The best shape of cluster for the ionic t–V model on the square lattice at n = 1/2

Spinless fermions move on an infinite two-dimensional lattice with sites A and B in each cell. Each cell's bonds, with the far end's cell offset in brackets, are A–B, B–A(1,0), B–A(0,1), B–A(1,1). Each site has four bonds.

  H = Σ_bonds [−t T_ij + V q_i q_j] + Σ_sites ε q_i,

with T_ij = c†_i c_j + h.c. and q_i = n_i − ½. Here t = 1 and V = 2; ε = −2 on A; ε = 2 on B. There are n = 1/2 fermions per site, or 1 per cell, and e is the ground-state energy per site.

Which of these clusters of nine sites gives the highest lower bound on e? Sites are named by position, so B10 is site B of cell (1,0).
  (a) A00 B00 A01 B02 A10 A11 B11 A12 B12
  (b) A00 B00 A01 B01 B10 B11 A12 A20 A21
  (c) A01 B01 A02 B10 A11 A12 B12 A21 A22
  (d) A01 B01 A02 B02 A03 B10 A11 A12 B12
  (e) A00 B00 A01 B01 B10 A11 B11 A20 A21
  (f) A00 B00 A01 B01 A02 B10 A11 B11 A21
  (g) A00 B00 A01 B01 A10 B10 A11 B11 A12
  (h) B00 A01 B01 A10 B10 A11 B11 A12 A21
  (i) B01 B10 A11 B11 A12 B12 A21 B21 A22

Bounds are rounded outwards (lower ones down, upper ones up). Gaps come from the printed numbers.

Averaging a ground state over the lattice's symmetries keeps its energy and gives equivalent terms equal means. So if a cluster operator h has the same total coefficient, for each type of term, as one cell of H − μ Σ q_i, then 2e = ⟨h⟩, which is at least the lowest level λ of h over all sectors of particle number. Each bound has its own best μ, and a cluster's means refer to a mixture of the lowest states of h with the right density. A cell has four bonds, so with the sites numbered as listed, equal weights are:
cluster | bonds | shape | weight of a bond | of a site (A, B)
(a) | 12 23 25 26 48 67 78 89 | tree | 1/2 | 1/5, 1/4
(b) | 12 23 34 47 58 59 67 69 | path | 1/2 | 1/5, 1/4
(c) | 12 23 25 26 45 48 67 79 | tree | 1/2 | 1/6, 1/3
(d) | 12 23 27 28 34 45 48 67 89 | 4-ring, five dangling sites | 4/9 | 1/5, 1/4
(e) | 12 23 26 34 46 56 58 59 67 79 | two 4-rings, two dangling sites | 2/5 | 1/5, 1/4
(f) | 12 23 27 34 45 47 67 69 78 89 | two 4-rings, two dangling sites | 2/5 | 1/5, 1/4
(g) | 12 23 25 27 34 47 49 56 67 78 89 | three 4-rings, one dangling site | 4/11 | 1/5, 1/4
(h) | 12 14 16 23 36 38 45 56 59 67 78 79 | four 4-rings | 1/3 | 1/5, 1/4
(i) | 13 15 23 27 34 45 47 49 56 69 78 89 | four 4-rings | 1/3 | 1/4, 1/5

Upper bounds come from trial states. Uncorrelated sites, filled at random so as to minimize just the on-site terms, have energy −2. A Hartree–Fock state with about equal densities on equivalent sites gives e ≤ −2.18701. Separate strips holding 9/10 of the bonds, in matrix-product states of bond dimension 50, give e ≤ −2.16754. A gap is the distance from a lower bound to −2.18701, relative to the energy −2 + 2.18701 = 0.18701 gained over the uncorrelated sites.

Each bound is at its best μ. N lists the particle numbers in one optimal mixture, with uncertified probabilities.
cluster | equal weights | optimized weights | gap | N | seconds
(a) | −2.37162 | −2.20100 | 7.5% | 2 (0.033), 4 (0.005), 5 (0.906), 6 (0.041), 7 (0.011), others (0.004) | 0.5
(b) | −2.45051 | −2.44253 | 137% | 4 (0.09), 5 (0.91) | 0.3
(c) | −2.32131 | −2.20062 | 7.3% | 2 (0.006), 3 (0.024), 4 (0.005), 5 (0.021), 6 (0.943), others (0.001) | 0.6
(d) | −2.34385 | −2.19916 | 6.5% | 2 (0.018), 3 (0.006), 5 (0.950), 6 (0.026) | 1
(e) | −2.31604 | −2.19836 | 6.1% | 3 (0.027), 5 (0.961), 8 (0.006), others (0.006) | 0.5
(f) | −2.31603 | −2.19811 | 5.9% | 4 (0.060), 5 (0.927), 6 (0.009), others (0.004) | 0.6
(g) | −2.28357 | −2.19706 | 5.4% | 3 (0.01), 4 (0.02), 5 (0.97) | 2
(h) | −2.26254 | −2.19684 | 5.3% | 4 (0.04), 5 (0.96) | 0.2
(i) | −2.26254 | −2.19684 | 5.3% | 4 (0.96), 5 (0.04) | 0.2

Clusters (h) and (i) tie for best either way. Here a cluster with more bonds always gives the better optimized bound. Reweighting helps (a) most, by 0.17062.

The weights of (b), at μ = 0.3, round to
  h = −0.07(T_12 + T_58)/2 − 0.77(T_23 + T_59)/2 − 1.37(T_34 + T_69)/2 − 1.79(T_47 + T_67)/2 + 0.9(q_1 q_2 + q_5 q_8)/2 + 1.42(q_2 q_3 + q_5 q_9)/2 + 2.56(q_3 q_4 + q_6 q_9)/2 + 3.12(q_4 q_7 + q_6 q_7)/2 + 0.41(q_1 + q_8)/2 − 1.43(q_3 + q_9)/2 − 1.28 q_7 − 0.06(q_2 + q_5)/2 + 1.76(q_4 + q_6)/2.
With 0, 1, 2, … fermions the lowest levels are about 2.30, −1.15, −3.09, −4.887, −4.886, −4.885, −4.30, −3.70, −1.35, 1.70. The proved minimum gives e ≥ −4.88659/2 ≥ −2.44330. A separate certificate, not shown, has less rounded coefficients, and its own minimum over all particle numbers gives −2.44253.

For (h), at μ = 5.22, h is the sum over rows of the coefficient times the average of the operators.
operators | equal share | mean at equal shares (uncertified) | optimized coefficient, rounded
T_ij, total −4:
  T_12, T_14, T_23, T_38, T_45, T_59, T_78, T_79 | 2/3 | 0.27 | −0.14
  T_16, T_36, T_56, T_67 | 1/3 | 0.19 | −3.86
q_i q_j, total 8:
  q_1 q_2, q_1 q_4, q_2 q_3, q_3 q_8, q_4 q_5, q_5 q_9, q_7 q_8, q_7 q_9 | 2/3 | −0.22 | 0.09
  q_1 q_6, q_3 q_6, q_5 q_6, q_6 q_7 | 1/3 | −0.22 | 7.91
q_i on A, total −7.22:
  q_2, q_4, q_8, q_9 | 4/5 | 0.45 | 0.04
  q_6 | 1/5 | 0.46 | −7.26
The terms that leave no choice add −3.22(q_1 + q_3 + q_5 + q_7)/4.
The levels are about 7.22, −4.375, −4.383, −4.391, −4.393, −4.394, −4.32, −4.30, −4.27, −3.22. The proved minimum gives e ≥ −4.39368/2 = −2.19684. Equal weights let ⟨T_12⟩ exceed ⟨T_16⟩ by 0.08, and the optimum brings both to about 0.19.

The gap 0.00983 of (h) splits among the terms of H by the difference of their uncertified means:
term | coefficient per site | mean in the bound | in the best trial state | part of the gap
T_ij | −2 | 0.1934 | 0.1760 | 0.0348
q_i q_j | 4 | −0.2222 | −0.2255 | −0.0132
q_i on A | −1 | 0.4607 | 0.4666 | −0.0059
q_i on B | 1 | −0.4607 | −0.4666 | −0.0059

Two shapes can share H, each adding its own λ. Pairing (h) with (a), (b), (c), (d), (e), (f), (g) or (i) gains nothing at this precision.

Result: −2.19684 ≤ e ≤ −2.18701, a gap of 5.3%. The lower bound comes from cluster (h), as worked above.

With V set to zero, the optimized bounds become (a) −1.41422, (b) −1.67869, (c) −1.41422, (d) −1.41248, (e) −1.41325, (f) −1.41250, (g) −1.40884, (h) −1.40709 and (i) −1.40709, so the lead is unchanged.